Stark shift of 1-methyltetrazole at 20 kV/cm

Treat 1-methyltetrazole (SMILES Cn1cnnn1) as a rigid rotor with principal axes a, b and c, ignoring nuclear spin. Its calculated dipole (B3LYP/def2-SVPD) is 5.42 D along the a axis and 2.55 D along the b axis. With no angular momentum about the field, a state is a function of the field's direction n = (x, y, z) in the frame (a, b, c). In GHz, with its rounded rotational constants, a coupling of 0.5034 per D·kV/cm and L = −i n×∇ on the unit sphere,

H = 9.85 L_x² + 3.81 L_y² + 2.8 L_z² − 54.6x − 25.7y.

Bound its lowest eigenvalue E, and how well 20 kV/cm orients the dipole. All claims are about this model, not about experiment.

Bounds, including derived ones and any figure marked "at least", are rounded outwards (lower ones down, upper ones up), and the field term's minimum is rounded down. Gaps and percentages come from the printed bounds.

The field term alone gives E ≥ −60.3461. To use the kinetic energy, take Barta's bound E ≥ min Hψ/ψ with ψ = exp(k·n). The linear part of this local energy is (6.61k_x − 54.6)x + (12.65k_y − 25.7)y, when k_z = 0, and the rest is −9.85(n×k)_x² − 3.81(n×k)_y² − 2.8(n×k)_z². Cancelling the linear part, with k ≈ (8.26, 2.03, 0), proves E ≥ −301, worse than before. The better choice k = (2.2, 0.8, 0) has

Hψ/ψ ≈ −40.058x − 15.58y − 1.792x² + 9.856xy − 13.552y² − 24.744z².

Add 24.75(x² + y² + z² − 1), which is zero, and complete the squares:

22.96(x + 0.2147y − 0.8724)² + 10.14(y − 0.3442)² + 0.0056z² − 43.425.

Done in exact fractions, this gives E ≥ −43.43.

From above, k = (2.7, 1, 0) has |⟨n⟩| = coth 2|k| − 1/(2|k|) = 0.8263627, with |k| = 2.879236, and energy (0.8263627/2.879236)(3.305·2.7² + 6.325·1² − 54.6·2.7 − 25.7·1). Hence E ≤ −40.956.

For a convergent ladder, keep the spherical harmonics up to J, and within the rest replace the field term by its minimum, about −60.3461. That lowers H and leaves only shell J + 1 coupled; higher shells lie above 2.8(J + 2)(J + 3) − 60.3461. At J = 0 the coupled levels solve E = −54.6²/[3(−53.74 − E)] − 25.7²/[3(−47.70 − E)], the rest of shell 1 lies at −46.69, and the bound is the least of all these.

J | lower | Ritz (upper) | gap/|E| | time
0 | −71 | 0 | 173% | 4 ms
1 | −60 | −31 | 71% | 5 ms
2 | −46.3 | −39.1 | 18% | 6 ms
3 | −41.36 | −40.83 | 1.3% | 7 ms
4 | −41.063 | −41.037 | 0.063% | 8 ms
5 | −41.05219 | −41.05139 | 0.0019% | 10 ms
6 | −41.051930 | −41.051912 | 4.4×10⁻⁵% | 10 ms
7 | −41.051926 | −41.051925 | 2.4×10⁻⁶% | 20 ms

So the exponentials miss E by 5.8% from below and 0.23% from above, and the ladder passes them at J = 3 and J = 4. Second-order perturbation theory, −(54.6²/6.61 + 25.7²/12.65)/3 = −168, is too low by at least 120. Harmonic libration about the field, with quanta 18.38 and 24.33, gives half their sum less 60.3461, or −38.99, too high by at least 2.0. Taken alone, the dipole along a gives [−37.313, −37.312] and the dipole along b gives [−11.182, −11.181]; their sum is too low by at least 7.4.

E is concave in the field, and its slope against the relative field is −√(54.6² + 25.7²)⟨cos⟩, for the angle between dipole and field. At 19.8 and 20.2 kV/cm it is at least −40.55576 and −41.54863, against at most −41.05192 midway. So (−40.55576 + 41.05192)/0.01 ≤ √(54.6² + 25.7²)⟨cos⟩ ≤ (−41.05192 + 41.54863)/0.01, and for 1-methyltetrazole ⟨cos⟩ lies in [0.82219, 0.82311]. The last Ritz state has ⟨n⟩ = (0.775, 0.285, 0), uncertified, for a dipole along (0.905, 0.426, 0). The next eigenvalue of this H, 6.61 above E without a field, lies in [−18.11518, −18.11516] by the last row's matrices, which is 22.9367 to 22.9368 above it.

Gaps and ratios use the printed bounds unless stated. Intermediate decimals and uncertified values are each rounded from full precision. The comparisons with E use the table's best bounds, which are tighter than the worked exponentials'.